10 + 12 unequal charges on the sphere S² with the Riesz repulsion 1/r²

22 classical particles lie on the unit sphere in ℝ³: 10 of kind A with charge q = 1 and 12 of kind B with charge q = 4. A pair at chord distance r has the energy qq′ times 1/r². Enclose the lowest total energy E₀.

Bounds are rounded outwards (lower ones down, upper ones up). Unless stated otherwise, gaps come from the printed bounds, and shares of the gap are rounded so that they add up.

With t = x·y = 1 − r²/2, two unit charges have f(t) = 1/(2 − 2t). The zonal polynomials of S² are P₁ = t, P₂ = (3t² − 1)/2, P₃ = (5t³ − 3t)/2, P₄ = (35t⁴ − 30t² + 3)/8, … By the addition theorem, Σ_ij z_i z_j P_k(t_ij) ≥ 0 for any weights z.

First take z = q. Then any h = Σ c_k P_k ≤ f with c₁, c₂, … ≥ 0 gives E₀ ≥ [3364c₀ − 202h(1)]/2, as Σq = 58 and Σq² = 202. That is the Delsarte–Yudin problem for M = 1682/101 ≈ 16.653 equal particles. If their low multipoles vanished, a particle's partners would have Σ t^j = M⟨t^j⟩ − 1, with the uniform average ⟨t^j⟩, that is −1, 4.5512, −1, 2.3307, −1, 1.3791, … The best h of degree m touches f at the nodes t of their Gauss or Radau rule, with weights w, and proves 101 Σ w f. The table uses the unrounded t and w.
m | t (w) | f(t) | lower bound
1 | −0.064 (15.65) | 0.4700 | 743
2 | −1 (3.86), 0.242 (11.8) | 0.2500, 0.6599 | 883
3 | −0.615 (7.61), 0.457 (8.05) | 0.3097, 0.9201 | 985.7
4 | −1 (1.64), −0.368 (7.65), 0.543 (6.36) | 0.2500, 0.3654, 1.094 | 1026.9
5 | −0.817 (3.78), −0.163 (6.51), 0.588 (5.36) | 0.2752, 0.4299, 1.214 | 1044.9
6 | −1 (0.41), −0.764 (3.74), −0.136 (6.24), 0.592 (5.26) | 0.2500, 0.2835, 0.4400, 1.225 | 1046.1

A single h touches f at the same t for all pairs, whatever their charges. Instead give pairs of the kinds a and b their own h_ab = c_ab + Σ G_k[a, b] P_k ≤ f. If the matrices G_k are positive semidefinite, each multipole term T_k = ½ Σ_ij q_i q_j G_k[a_i, a_j] P_k(t_ij) is nonnegative, and E is a constant plus Σ_pairs qq′(f − h_ab) + Σ T_k. A certificate of degree 4, checked in interval arithmetic, is
h_AA = 0.8299 + 1.308 P₁ + 1.13 P₂ + 0.848 P₃ + 0.446 P₄
h_AB = 0.8219 + 1.133 P₁ + 0.885 P₂ + 0.547 P₃ + 0.223 P₄
h_BB = 0.7849 + 0.982 P₁ + 0.694 P₂ + 0.359 P₃ + 0.112 P₄
The G_k pass an exact positivity test, with determinants 0.00077, 0.0010, 0.0052, 0.00022. The constant is qq′c_ab for each pair, less ½q² Σ_k G_k[a, a] for each particle:
E₀ ≥ 45 × 0.8299 + 480 × 0.8219 + 1056 × 0.7849 − 5 × 3.732 − 96 × 2.147 = 1035.9399.

Semidefinite programs give the best certificates. The middle columns are the dual optimum's nearest shell with at least 0.05 partners, as t (partners), and are uncertified.
degree | A around A | A around B | B around B | lower bound | seconds
1 | 0.024 (9) | −0.028 (10) | −0.084 (11) | 743 | 0.09
2 | 0.364 (5.86) | 0.293 (7.74) | 0.213 (8.25) | 885 | 0.1
4 | 0.716 (5.39) | 0.616 (3.36) | 0.493 (4.86) | 1036.2 | 0.2
6 | 0.828 (2.45) | 0.699 (2.72) | 0.527 (4.15) | 1068.06 | 0.2
8 | 0.844 (0.55) | 0.716 (3.26) | 0.522 (3.75) | 1070.92 | 0.4
13 | 0.83 (0.23) | 0.719 (3.35) | 0.548 (3.09) | 1073.12 | 0.6
22 | 0.83 (0.22) | 0.719 (3.35) | 0.548 (3.08) | 1073.13 | 1.2

The best of 800 numerical descents (point group C1) has its nearest pairs in these ranges (up to four in a row).
pairs | t (partners) | energy of all such pairs
A around A | 0.85 to 0.76 (0.8), 0.68 (0.2), 0.62 (0.2), 0.47 to 0.29 (1.6) | 32.9699
A around B | 0.77 to 0.68 (2.92), 0.33 to −0.45 (4.33), −0.52 to −0.74 (1.58), −0.8 to −0.99 (1.17) | 398.1432
B around B | 0.59 to 0.48 (3.17), 0.37 to 0.19 (0.83), 0.11 to 0.01 (1.83), −0.22 (0.17) | 644.3773
So 1073.13 ≤ E₀ ≤ 1075.50. Relative to the upper bound, the gap is 2.7% with a single h of degree 6, and with matrices 31% at degree 1, 18% at 2, 3.7% at 4, 0.69% at 6, 0.43% at 8, 0.22% at 13 and 0.22% at 22.

From unrounded values, the last gap comes from f − h on AB pairs (18%), f − h on BB pairs (16%), f − h on AA pairs (9%), T₈ (9%) and other terms, each no larger (48% in all). In the degree-22 certificate, the top eigenvectors of G₁, G₂, …, times the charges, weight a B 3.14, 2.73, 2.25, 1.75, 1.18, 0.6, −0.05, −0.71 times as much as an A, against the charge ratio 4.